Two-dimensional H in an anisotropic trap, odd in z: finding a lower bound with a short, complete proof

An electron moves in the xz plane at distance r from a charge 1 fixed at the origin, and at distance ρ from the z axis. A harmonic trap centred on the origin has frequency 0.05 along z and 0.15 across. E is the lowest level that is odd in z. In atomic units
  H = −∇²/2 + V, with V = −1/r + 9ρ²/800 + z²/800.
A large variational calculation gives a computed E, which guides the searches but is not used in the proofs. The task is to prove a lower bound without a basis set, and to find an upper bound.

The configurations are 0 ≤ ρ ≤ r, and V = −1/r + r²/800 + ρ²/100. The lowest state is unique and has no nodes beyond those that its symmetry forces, so it is χ times a function of r and ρ², where χ = z. As ∇²χ = 0, ∇²(χf) = χΔf, where Δf = ∇²f + 2∇χ·∇f/χ. Then, off the axis,
  |∇r|² = 1, |∇ρ|² = 1, ∇r·∇ρ = ρ/r, Δr = 3/r, Δρ = 0.

The local energy of φ = χ exp(−S) is
  W = Hφ/φ = V + ΔS/2 − |∇S|²/2.
For any state ψ of this form, integration by parts gives ⟨ψ|H − W|ψ⟩ = ∫|∇ψ − ψ∇φ/φ|²/2 ≥ 0, so E ≥ inf W (Barta's inequality). Here S must be finite inside the region. It may have cusps, but no kink across a line, which would add a delta function to W. To be checked by hand, the proof must be short, so allow at most 15 terms in the numerator of W minus a constant, as one fraction in r and ρ. Limits are for ε → 0⁺. Proved bounds are rounded outwards.

A beam search adds simple terms to S one at a time, within that limit, with constants sized from the variational calculation. At each step it keeps up to three forms of S, judged by their gap to the computed E and the length of the numerator, and in all it tries about 55. The steps below retrace the winning form, and show in hindsight that all but the last fall short of the final bound. Each new term is compared with others that are picked afterwards, from those that do clearly worse, or from the best few of those that are too long for the search.

Start with S = αr, for which
  W = (3α − 2)/(2r) − α²/2 + r²/800 + ρ²/100.
A search over simple configurations finds one that bounds inf W from above.
  At r = 2, ρ = 0 (along the axis), W is W₁ = −α²/2 + 3α/4 − 99/200.
So inf W ≤ W₁ = −171/800 − (4α − 3)²/32. Whatever the coefficients, that is at most −0.213.

Some candidates for a term βf, with all the coefficients optimized (computed):
  f | terms in the numerator | best β | inf W
  r² − ρ² | 6 | no gain (meaning under about 1% of what is left to gain)
  ρ⁴/r³ | 9 | no gain
  rρ²/(20 + r²) | 23 | 0.19 | −0.1993
  ρ²/r | 7 | 0.010 | −0.2125
  ln(5 + r) | 9 | −0.35 | −0.2132
  ρ² | 5 | 0.014 | −0.2034
  rρ²/(3 + r) | 16 | 0.044 | −0.1979
The winning form has f = ρ², for which Δf = 2, so that S = αr + βρ² and
  W = (3α − 2)/(2r) + β − α²/2 − 2αβρ²/r + r²/800 + (1 − 200β²)ρ²/100.
A search over simple configurations finds a few that bound inf W from above.
  At r = 2, ρ = 2 (perpendicular to the axis), W is W₁ = −α²/2 − 4αβ − 8β² + 3α/4 + β − 91/200.
  At r = 2, ρ = 0 (along the axis), W is W₂ = −α²/2 + 3α/4 + β − 99/200.
So inf W ≤ W₁/3 + 2W₂/3 = −α²/2 − 4αβ/3 − 8β²/3 + 3α/4 + β − 289/600 = −481/2400 − (12α + 16β − 9)²/288 − 16β²/9. Whatever the coefficients, that is at most −0.2.

Some candidates for a term γf, with all the coefficients optimized (computed):
  f | terms in the numerator | best γ | inf W
  r² − ρ² | 6 | 0.0071 | −0.1991
  ln(20 + r²) | 13 | 0.17 | −0.2005
  (r² − ρ²)²/r² | 12 | −0.00060 | −0.2029
  ρ⁴/r³ | 12 | −0.0016 | −0.2020
  ρ²/(20 + r²) | 24 | −0.51 | −0.1966
  rρ²/(5 + r) | 17 | 0.043 | −0.1974
The winning form has f = r² − ρ², for which Δf = 6, so that S = αr + βρ² + γ(r² − ρ²) and
  W = (3α − 2)/(2r) + β + 3γ + r²/800 + ρ²/100 − (α + 2γr)²/2 − (2βρ − 2γρ)²/2 − ρ(2βρ − 2γρ)(α + 2γr)/r.
A search over simple configurations finds a few that bound inf W from above.
  At r = ε, ρ = ε (at the origin, perpendicular to the axis), εW tends to C₁ = 3α/2 − 1, which must not be negative.
  At r = 2, ρ = 2 (perpendicular to the axis), W is W₁ = −α²/2 − 4αβ − 8β² + 3α/4 + β + 3γ − 91/200.
  At r = 3, ρ = 0 (along the axis), W is W₂ = −α²/2 − 6αγ − 18γ² + α/2 + β + 3γ − 773/2400.
So inf W ≤ W₁/3 + 2W₂/3 + C₁/9 = −α²/2 − 4αβ/3 − 4αγ − 8β²/3 − 12γ² + 3α/4 + β + 3γ − 191/400 = −157/800 − (12α + 16β + 48γ − 9)²/288 − 4(2β − 3γ)²/9. Whatever the coefficients, that is at most −0.1962.

Some candidates for a term δf, with all the coefficients optimized (computed):
  f | terms in the numerator | best δ | inf W
  r²ρ²/(20 + r²) | 25 | 0.021 | −0.1913
  ρ²/r | 10 | −0.016 | −0.1949
  (r² − ρ²)²/(5 + r)³ | 36 | −0.10 | −0.1953
  ln(1 + ρ²) | 14 | 0.0019 | −0.1990
The winning form has f = ρ²/r, for which Δf = 2/r − 5ρ²/r³, so that S = αr + βρ² + γ(r² − ρ²) + δρ²/r.
The optimum has α ≈ 0.677, β ≈ 0.0290, γ ≈ 0.00512 and δ ≈ −0.0156. To leave room to round the coefficients, aim for E ≥ −0.196.

Round the coefficients to fractions one at a time, optimizing the rest again. Repeat with larger denominators, and keep the shortest proof found. With S = 339r/500 + 3ρ²/100 + 3(r² − ρ²)/500 − 2ρ²/(125r),
  ∂S/∂r = 339/500 + 2ρ²/(125r²) + 3r/250
  ∂S/∂ρ = 6ρ/125 − 4ρ/(125r)
  ΔS = 1001/(500r) + 2ρ²/(25r³) + 12/125
Multiply W + 0.196 by D = 500000r⁴, which is positive, one part at a time:
  D(V + 0.196) = −500000r³ + 98000r⁴ + 625r⁶ + 5000r⁴ρ²
  DΔS/2 = 500500r³ + 20000rρ² + 24000r⁴
  D|∇S|²/2 = (339r² + 8ρ² + 6r³)² + 16ρ²(339r² + 8ρ² + 6r³)(3r − 2) + 64r²ρ²(3r − 2)²
    = 114921r⁴ − 5168r²ρ² − 192ρ⁴ + 4068r⁵ + 15408r³ρ² + 384rρ⁴ + 36r⁶ + 864r⁴ρ²
  N = D(W + 0.196) = 500r³ + 20000rρ² + 7079r⁴ + 5168r²ρ² + 192ρ⁴ − 4068r⁵ − 15408r³ρ² − 384rρ⁴ + 589r⁶ + 4136r⁴ρ²
Put ρ = rv, with r ≥ 0 and 0 ≤ v ≤ 1. Then
  N = r³N₁
  N₁ = 500 + 7079r − 4068r² + 20000v² + 589r³ + 5168rv² − 15408r²v² + 4136r³v² + 192rv⁴ − 384r²v⁴
    Its terms come closest to cancelling near r = 2.5, v² = 1, so try simple squares, including some that are small there, and choose among them by linear programming:
    = v²(5 − 2r)²(820 + 1139r) + 2(1 − v²)(2 + 73r)(7 − 2r)² + 90rv⁴(2 − r)² + (1 − v²)(304 + 131rv² + 20r²v² + 90r³v²) + r(1 − v⁴)(37 + 4r) + 5r³ + 4rv² + 74r³v²
In the final forms, every term is a product of squares and of factors that are nonnegative in the allowed ranges, so W ≥ −0.196 everywhere, and E ≥ −0.196.

For an upper bound, try ψ = χP exp(−S), with S = αr and P a polynomial. With the parameters optimized (computed), a constant polynomial gives −0.18543.
For one more term in it, eight candidates are tried. The best, and a few of those that do clearly worse, would give:
  ρ⁴: −0.18661
  r²: −0.18686
  ρ²: −0.18830
  r: −0.18681
Keep ρ².
The other seven are tried for the next term, and are listed in the same way:
  r⁴: −0.18836
  ρ⁴: −0.18842
  rρ²: −0.18830
  r: −0.18863
Keep r.

Take S = 6r/7 and P = 21 − ρ² + 5r. By the variational principle E ≤ ⟨WP² + |∇P|²/2⟩/⟨P²⟩, where ⟨X⟩ is the mean of X with weight |χ|² exp(−2S). Here
  W = V + ΔS/2 − |∇S|²/2 = 2/(7r) − 18/49 + r²/800 + ρ²/100
  P² = 441 + 210r + 25r² − 42ρ² − 10rρ² + ρ⁴
  |∇P|²/2 = 25/2 − 10ρ²/r + 2ρ²
Averaged over directions with weight |χ|², ρ² → r²/4, ρ⁴ → r⁴/8 and ρ⁶ → 5r⁶/64. The radial integral has the weight r³, with r from 0 to ∞. Every integrand is then a polynomial times an exponential, and ∫rⁿ exp(−kr) = n!/kⁿ⁺¹.
With the exact means, ⟨P²⟩ ≈ 982.290 and ⟨WP² + |∇P|²/2⟩ ≈ −185.226, which proves E ≤ −0.18856.

Together, −0.196 ≤ E ≤ −0.18856, a window of 0.00744.